Casimir inequalities for the spin-(3/2, ½) Heisenberg comb

Each cell n ∈ ℤ has spins aₙ and bₙ of lengths 3/2 and ½ (ħ = 1), and

H = Σₙ [4 aₙ·aₙ₊₁ + aₙ·bₙ].

Bound the ground-state energy per cell, e, in exact rationals by adding angular momenta.

Bounds and percentage ranges are rounded outwards (lower ends down, upper ends up), but a fraction's decimal after ≈ is rounded to the nearest. The gap and percentages come from the printed bounds.

Averaged over n, let x = ⟨aₙ·aₙ₊₁⟩ and y = ⟨aₙ·bₙ⟩, so that e = 4x + y. A block here is two groups of spins, with one coupling inside each and one between them. The pairs in a group of total length A add up to [A(A + 1) − Σs(s + 1)]/2, and groups of lengths A ≥ B have a scalar product in [−B(A + 1), AB]. A block's lowest level is a linear inequality on the means, and a linear program combines these.

Single bonds give x ≥ −15/4 and y ≥ −5/4, so e ≥ −15 − 5/4 = −65/4 = −16.25.

Blocks of three spins:
- a₂·(a₁ + a₃) ≥ −3/2×(3 + 1), so x ≥ −3 (the last optimum had −15/4).
Then e = 4x + y ≥ −12 − 5/4 = −53/4 = −13.25. An optimal point is x = −3, y = −5/4.

Blocks of four spins:
- a₂·(a₁ + b₂ + a₃) ≥ −3/2×(7/2 + 1), so 2x + y ≥ −27/4 (was −29/4).
Then e = 2x + (2x + y) ≥ −6 − 27/4 = −51/4 = −12.75. An optimal point is x = −3, y = −3/4. Such blocks of five or six gain nothing in x and y alone.

All two-group blocks of up to six among seven consecutive spins (ordered a₁, b₁, a₂, …), with 10 unknowns, stay at −51/4.

From above, take products of blocks in which two groups at full length are coupled to their least total spin. The projection theorem gives the moments, and a bond between blocks has their product. Periods of 1, 2, 3 and 4 cells were searched.
- Single spins, repeated every two cells: point a₁, b₂ up and b₁, a₂ down. Then x = −9/4 and y = −3/4, so e ≤ −39/4 = −9.75.
- Pairs: nothing lower was found.
- Up to five spins, repeated every four cells: couple a₂ + b₃ + a₄ (spin 7/2) with a₃ to total spin 2, pointing down, so that, for example, ⟨a₃·b₃⟩ = −27/28, ⟨a₂·a₃⟩ = −81/28, ⟨bᶻ₃⟩ = −3/7, ⟨aᶻ₂⟩ = −9/7 and ⟨aᶻ₃⟩ = 1; point a₁, b₂, b₄ up and b₁ down. Then x = (−2×27/14 − 2×81/28)/4 = −135/56 and y = (−3/4 − 2×9/14 − 27/28)/4 = −3/4, so e ≤ −291/28 ≈ −10.3929.

Numerically, locally translation-invariant density matrices on 8 spins certify e ≥ −12.436 (1 s for the best cluster tried), and a matrix-product state of bond dimension 32 certifies e ≤ −11.926 (0.8 s). The gap between the rational bounds −51/4 and −291/28 is 2.36, about 20% of |e| ≈ 11.926. By the numerical bounds, the rational lower bound's own error is 13 to 35% of that gap.

The matrix-product state has x = −2.788 and y = −0.775 (uncertified). Its excess over −51/4, which includes its own error, is the sum of each inequality's slack times its multiplier:

inequality | slack | multiplier | product
x ≥ −3 | 0.212 | 2 | 0.424
2x + y ≥ −27/4 | 0.399 | 1 | 0.399

These products, from the rounded means, add up to 0.823.

With coupling J on the y bonds, e = 4x + Jy. The inequalities above give:

J | optimal x, y | e ≥
0 to 2 | −3, −3/4 | −12 − (3/4)J
2 to 16 | −11/4, −5/4 | −11 − (5/4)J